Delsarte–Yudin bounds for 118 pure states on ℂP² with the Riesz repulsion 1/r^(3/2)

N = 118 pure states of a system with 3 levels act as classical particles. Unit vectors x and y have the distance r = √(1 − |⟨x,y⟩|²). The energy E sums 1/r^(3/2) over all 6903 pairs, and E₀ is its minimum.

Bounds are rounded outwards (lower ones down, upper ones up). Gaps come from the printed bounds.

With t = |⟨x,y⟩|², a pair has f(t) = 1/(1 − t)^(3/4). The zonal polynomials of ℂP² are P₁ = (3t − 1)/2, P₂ = (10t² − 8t + 1)/3, P₃ = (35t³ − 45t² + 15t − 1)/4, P₄ = (126t⁴ − 224t³ + 126t² − 24t + 1)/5, P₅ = (462t⁵ − 1050t⁴ + 840t³ − 280t² + 35t − 1)/6, … By the addition theorem, each structure factor S_k = 1 + (1/59) Σ_pairs P_k(t) is a sum of squares. For h = Σ c_k P_k,
E = 6962 c₀ − 59 h(1) + Σ_pairs (f − h) + 59 Σ_(k≥1) c_k S_k,
so E₀ ≥ 6962 c₀ − 59 h(1) if h ≤ f and c₁, c₂, … ≥ 0.

Where should h touch f? The uniform moments are ⟨t^j⟩ = 1/3, 1/6, 1/10, 1/15, 1/21, 1/28, 1/36, … If S₁ to S_m vanished, a particle's 117 partners would have Σ t^j = 118⟨t^j⟩ − 1 = 115/3, 56/3, 54/5, 103/15, 97/21, 45/14, 41/18, … up to j = m. Rule m, the Gauss or Radau quadrature for these sums, puts w partners at each root t of a polynomial. As f's derivatives are nonnegative, its Hermite interpolant there is an h ≤ f. Each has c_k ≥ 0, and proves E₀ ≥ 59 Σ w f. The last column is the rule's own 1 + Σ w P_(m+1)(t), which no real configuration can make negative. All entries are calculated from the unrounded t and w.
m | polynomial | t (w) | f(t) | lower bound | S_(m+1)
1 | 351t − 115 | 0.328 (117) | 1.347 | 9296 | −20
2 | t(115t − 56) | 0 (38.28), 0.487 (78.72) | 1.000, 1.650 | 9920 | −15
3 | 545t² − 418t + 50 | 0.148 (72.39), 0.619 (44.61) | 1.128, 2.061 | 10241 | −7.5
4 | t(250t² − 235t + 44) | 0 (18.33), 0.258 (68.32), 0.682 (30.36) | 1.000, 1.251, 2.361 | 10351.9 | −5.0
5 | 1435t³ − 1665t² + 495t − 29 | 0.077 (42.05), 0.363 (52.84), 0.720 (22.1) | 1.062, 1.402, 2.601 | 10397.1 | −1.3
6 | t(406t³ − 504t² + 171t − 14) | 0 (7.59), 0.121 (42.31), 0.393 (46.63), 0.728 (20.48) | 1.000, 1.101, 1.454, 2.653 | 10402.84 | 3.0
At m = 7, 1134t⁴ − 616t³ − 441t² + 234t − 16 has a root outside (0, 1). Rule 6 has S₈ = 4.1, S₉ = −3.4, S₁₀ = 1.8, S₁₁ = 1.2, S₁₂ = 1.2.

For an explicit h of degree 4, round the nodes to 0, 0.3, 0.3, 0.7, 0.7 (doubled where h is tangent). Calculated unrounded and shown to 5 decimals, f's divided differences are
order 0: 1, 1.3067, 1.3067, 2.46694, 2.46694
order 1: 1.02234, 1.40004, 2.9006, 6.16736
order 2: 1.25899, 3.75141, 8.16689
order 3: 3.5606, 11.03868
order 4: 10.68298
h = 1 + 1.02234t + 1.25899t(t − 0.3) + 3.5606t(t − 0.3)² + 10.68298t(t − 0.3)²(t − 0.7)
= 1 + 0.29207t + 4.57096t² − 10.32728t³ + 10.68298t⁴
= 1.53865 + 1.75741 P₁ + 1.50849 P₂ + 0.99025 P₃ + 0.42393 P₄.
Here f − h = t(t − 0.3)²(t − 0.7)² f⁽⁵⁾(ξ)/120 ≥ 0, h(1) = 6.21873 and E₀ ≥ 10345.

Rule 6 violates S₉ ≥ 0. Linear programs go further, with h ≤ f proved in interval arithmetic.
degree | k > 6 held at S_k ≈ 0 | nearest shells t (w) with w ≥ 0.01, uncertified | lower bound | next S_k ≤ −0.002 (k ≤ 22) | seconds
9 | 9 | 0.178 (31.29), 0.408 (41.79), 0.729 (20.04) | 10403.71 | S₁₀ = −1.5 | 0.05
10 | 9, 10 | 0.242 (26.82), 0.425 (35.4), 0.731 (19.71) | 10404.20 | S₁₃ = −0.15 | 0.04
13 | 9, 10, 13 | 0.243 (26.73), 0.425 (35.25), 0.731 (19.71) | 10404.21 | S₁₆ = −0.023 | 0.04
16 | 9, 10, 13, 16 | 0.243 (26.72), 0.425 (35.24), 0.731 (19.71) | 10404.21 | – | 0.05

The best of 447 numerical descents has, numerically, 65 kinds of site, with t from 1×10⁻⁵ to 0.794. Its verified energy gives 10404.21 ≤ E₀ ≤ 10410.42. Random positions average 11044.8, so the correlation energy (the amount that the upper bound saves) is 634.4. Relative to the correlation energy, the gap is 176% at degree 1, 77% at 2, 27% at 3, 9.2% at 4, 2.1% at 5, 1.2% at 6, 1.1% at 9, 0.98% at 10, 0.98% at 13 and 0.98% at 16.

Of the remaining gap of 6.21, Σ (f − h) supplies 39.6% (all shares are uncertified, and from unrounded values). Here the trial's pairs are assigned to the relaxed optimum's nearest shell in t:
r | partners, relaxed | partners, trial | share of gap
0.519 | 19.7 | 20.03 | 31.9%
0.758 | 35.2 | 34.15 | 7.1%
0.870 | 26.7 | 25.63 | 0.5%
0.961 | 31.7 | 30.85 | 0.1%
0.996 | 1.48 | 5.46 | under 0.1%
1.000 | 2.16 | 0.88 | under 0.1%
The S_k supply 60.4%, with 6.7% from those that the next table leaves out. Forbidding P_k at degree 16 adds the last column to the relative gap. A 0 means zero within the solvers' tolerance.
k | c_k | relaxed S_k | trial S_k | share of gap | loss
1 | 1.85 | 0 | 1.0×10⁻⁵ | under 0.1% | 445%
2 | 1.75 | 0 | 8.3×10⁻⁵ | 0.1% | 146%
4 | 0.826 | 0 | 0.011 | 8.4% | 21%
5 | 0.369 | 0 | 0.040 | 14.0% | 7.7%
6 | 0.0948 | 0 | 0.30 | 27.2% | 0.58%
7 | 0 | 3.7 | 3.4 | 0% | 0
8 | 0 | 1.7 | 1.0 | 0% | 0
9 | 0.0113 | 0 | 0.37 | 4.0% | 0.22%

No slack term can exceed the gap, so a ground state has every r ≥ 0.18 (by interval bounds on the last f − h; the trial's least is 0.454) and S₁ ≤ 6.21/(59c₁) ≤ 0.057.